Gap of a valence-bond solid of spins 3/2, 1 and 2

An infinite chain repeats the sites A, B, C, D, E, F, of spins 3/2, 1, 1, 3/2, 2, 2. H = Σhᵢ has P(5/2) on AB, P(2) on BC, P(5/2) on CD, P(5/2) + 2P(7/2) on DE, P(3) + 2P(4) on EF and P(5/2) + 2P(7/2) on FA, where P(J) projects two neighbours on total spin J. Bound the bulk gap Δ.

All bounds are rounded outwards (lower ones down, upper ones up). The percentage width comes from the printed bounds, as does the percentage after “at least”, which is rounded down.

The ground state Ω has n = 1, 1, 1, 2, 2, 2 spin-½ singlets on AB, BC, CD, DE, EF, FA, which caps J at 3/2, 1, 3/2, 3/2, 2, 3/2, and is unique by the AKLT argument. With x = Sᵢ·Sᵢ₊₁:
AB, CD: J = 1/2, 3/2, 5/2 has x = −5/2, −1, 3/2, so h = (2x + 5)(x + 1)/20
BC: J = 0, 1, 2 has x = −2, −1, 1, so h = (x + 2)(x + 1)/6
DE, FA: J = 1/2, 3/2, 5/2, 7/2 has x = −9/2, −3, −1/2, 3, so h = −(2x + 9)(x + 3)(5x − 29)/630
EF: J = 0, 1, 2, 3, 4 has x = −6, −5, −3, 0, 4, so h = −(x + 6)(x + 5)(x + 3)(5x − 28)/2520

Upper bounds. The single mode ΣuᵢSᵢᶻΩ is orthogonal to Ω. Sᵢᶻ raises a bond's total spin J by at most 1, so the bond costs K|uᵢ − uᵢ₊₁|², with K the product of the top J's probability, the mean squared matrix element and the first penalty. Correlations are ⟨SᵢᶻSⱼᶻ⟩ = (Sᵢ+1)(Sⱼ+1)/3 times −n/(n+2) for each bond between.
bond | J: probability | squared element | K | −n/(n+2)
AB | 1/2: 4/9, 3/2: 5/9 | 3/2 → 5/2: 3/10 | 1/6 | −1/3
BC | 0: 1/3, 1: 2/3 | 1 → 2: 5/18 | 5/27 | −1/3
CD | 1/2: 4/9, 3/2: 5/9 | 3/2 → 5/2: 3/10 | 1/6 | −1/3
DE | 1/2: 1/2, 3/2: 1/2 | 3/2 → 5/2: 7/10 | 7/20 | −1/2
EF | 0: 1/5, 1: 9/20, 2: 7/20 | 2 → 3: 4/5 | 7/25 | −1/2
FA | 1/2: 1/2, 3/2: 1/2 | 3/2 → 5/2: 7/10 | 7/20 | −1/2
For uᵢ = (−1)ⁱ a cell has energy 4046/675 and squared norm 3415/129, so Δ ≤ 0.227. Multiplying uᵢ by 1, 1, 1, 1, 2, 2 on A, B, C, D, E, F changes these to 17353/1350 and 37631/645, so Δ ≤ 0.221. Optimizing a plane wave that alters Ω's matrix-product tensors on 1, 2, 3 sites (23, 85, 273 parameters, 0.4 s) gives Δ ≤ 0.219, 0.1877, 0.1860 at a phase per cell of 0. On 2 sites, waves with Sᶻ = 0, 1, 2 give 0.1877, 0.1877, 0.520.

On three sites the penalized spins of the two bonds overlap by 6j symbols. The lowest sectors of h₁ + h₂ with several states in which both bonds can be penalized:
sites | total spin | bond spins | overlaps | least nonzero level
ABC | 3/2 | 5/2 × 2 | [[√5/10]] | 20E² − 40E + 19 = 0, E = (10 − √5)/10
ABC | 5/2 | 5/2 × 2 | [[√30/10]] | 10E² − 20E + 7 = 0, E = (10 − √30)/10
CDE | 3/2 | 5/2 × 5/2 | [[3/10]] | 7/10
CDE | 5/2 | 5/2 × 5/2,7/2 | [[6√14/35,1/√35]] | 175E³ − 700E² + 793E − 196 = 0, E = 0.3411
CDE | 7/2 | 5/2 × 5/2,7/2 | [[3√105/35,2√70/35]] | 35E² − 140E + 132 = 0, E = (70 − 2√70)/35
DEF | 3/2 | 5/2,7/2 × 3 | [[3√21/35], [√7/35]] | 175E³ − 700E² + 846E − 294 = 0, E = 0.6031
DEF | 5/2 | 5/2,7/2 × 3,4 | [[13√14/70,3√30/70], [3√42/70,√10/70]] | 12250E⁴ − 73500E³ + 149995E² − 113420E + 18816 = 0, E = 0.2265
DEF | 7/2 | 5/2,7/2 × 3,4 | [[2√105/35,4/7], [√70/14,√6/14]] | 245E³ − 1470E² + 2736E − 1539 = 0, E = 1.057
BCD has the same least levels as ABC.
FAB has the same least levels as CDE.
EFA has the same least levels as DEF.
Over all sectors, listed or not, the nonzero levels are at least 0.4522 on ABC and BCD; 0.3411 on CDE and FAB; 0.2264 on DEF and EFA. As H² ≥ Σ(hᵢ + hᵢ₊₁)² − Σhᵢ², and h² is at most its largest weight times h, H² ≥ γH holds with γ, set by EF, equal to 0.2264 + 0.2264 − 2, which is not positive.

Lower bounds. Let εₘ be the least nonzero level of m consecutive terms with open ends. Terms more than 1 apart commute, so their products are ≥ 0, and ‖h‖ ≤ 2. Squaring the block and adding its translates, as Knabe did, then gives Δ ≥ (mεₘ − 2)/(m − 1), which no length below makes positive. More flexibly, a semidefinite program makes Σᵢⱼhᵢhⱼ/(m − |i − j|) − γΣhᵢ/m + Y⊗1 − 1⊗Y ≥ 0 on the block, where Y acts on the excited states of m − 1 terms, within each total spin. Over all translates Y cancels and only distant products are missing, so H² ≥ γH and Δ ≥ γ.
m | largest matrix | εₘ ≥ | its total spin and sites | unknowns in Y | γ | seconds
2 | 4 | 0.2264 | 5/2, DEF | 9 | fails (≈ −0.38) | 0.07
3 | 13 | 0.2041 | 1, DEFA | 98 | 0.117 | 0.4
4 | 36 | 0.1939 | 2, CDEFA | 998 | 0.1796 | 1
5 | 101 | 0.1961 | 1, BCDEFA | – | not run | 0.2
6 | 415 | 0.1944 | 2, BCDEFAB | – | not run | 2

What mattered at m = 4. Each version of that inequality is limited by a worst block state (uncertified), whose products at distance 0, 1, … add up to about the best γ, in units of its energy. With Y = 0 it has 15, 35, 35, 15% of its energy on successive terms (averaged over degenerate states), whereas Y forces equal shares, on average over where the block starts.
version | % of its energy in the leading parts of h | products by distance | γ
Y = 0 | EF(3): 44, DE(5/2): 23, FA(5/2): 23, AB(5/2): 4, the rest: 6 | 1.022, −1.194, 0.150, 0.002 | none
no products beyond distance 1 | EF(3): 32, DE(5/2): 22, FA(5/2): 22, AB(5/2): 8, the rest: 16 | 1.036, −1.103 | none
full | EF(3): 35, DE(5/2): 22, FA(5/2): 22, AB(5/2): 8, the rest: 13 | 1.016, −0.956, 0.117, 0.003 | 0.1796

So 0.1796 ≤ Δ ≤ 0.1860, a width of 3.4% of the upper bound. The bound from the best explicit u above is too high by at least 18%.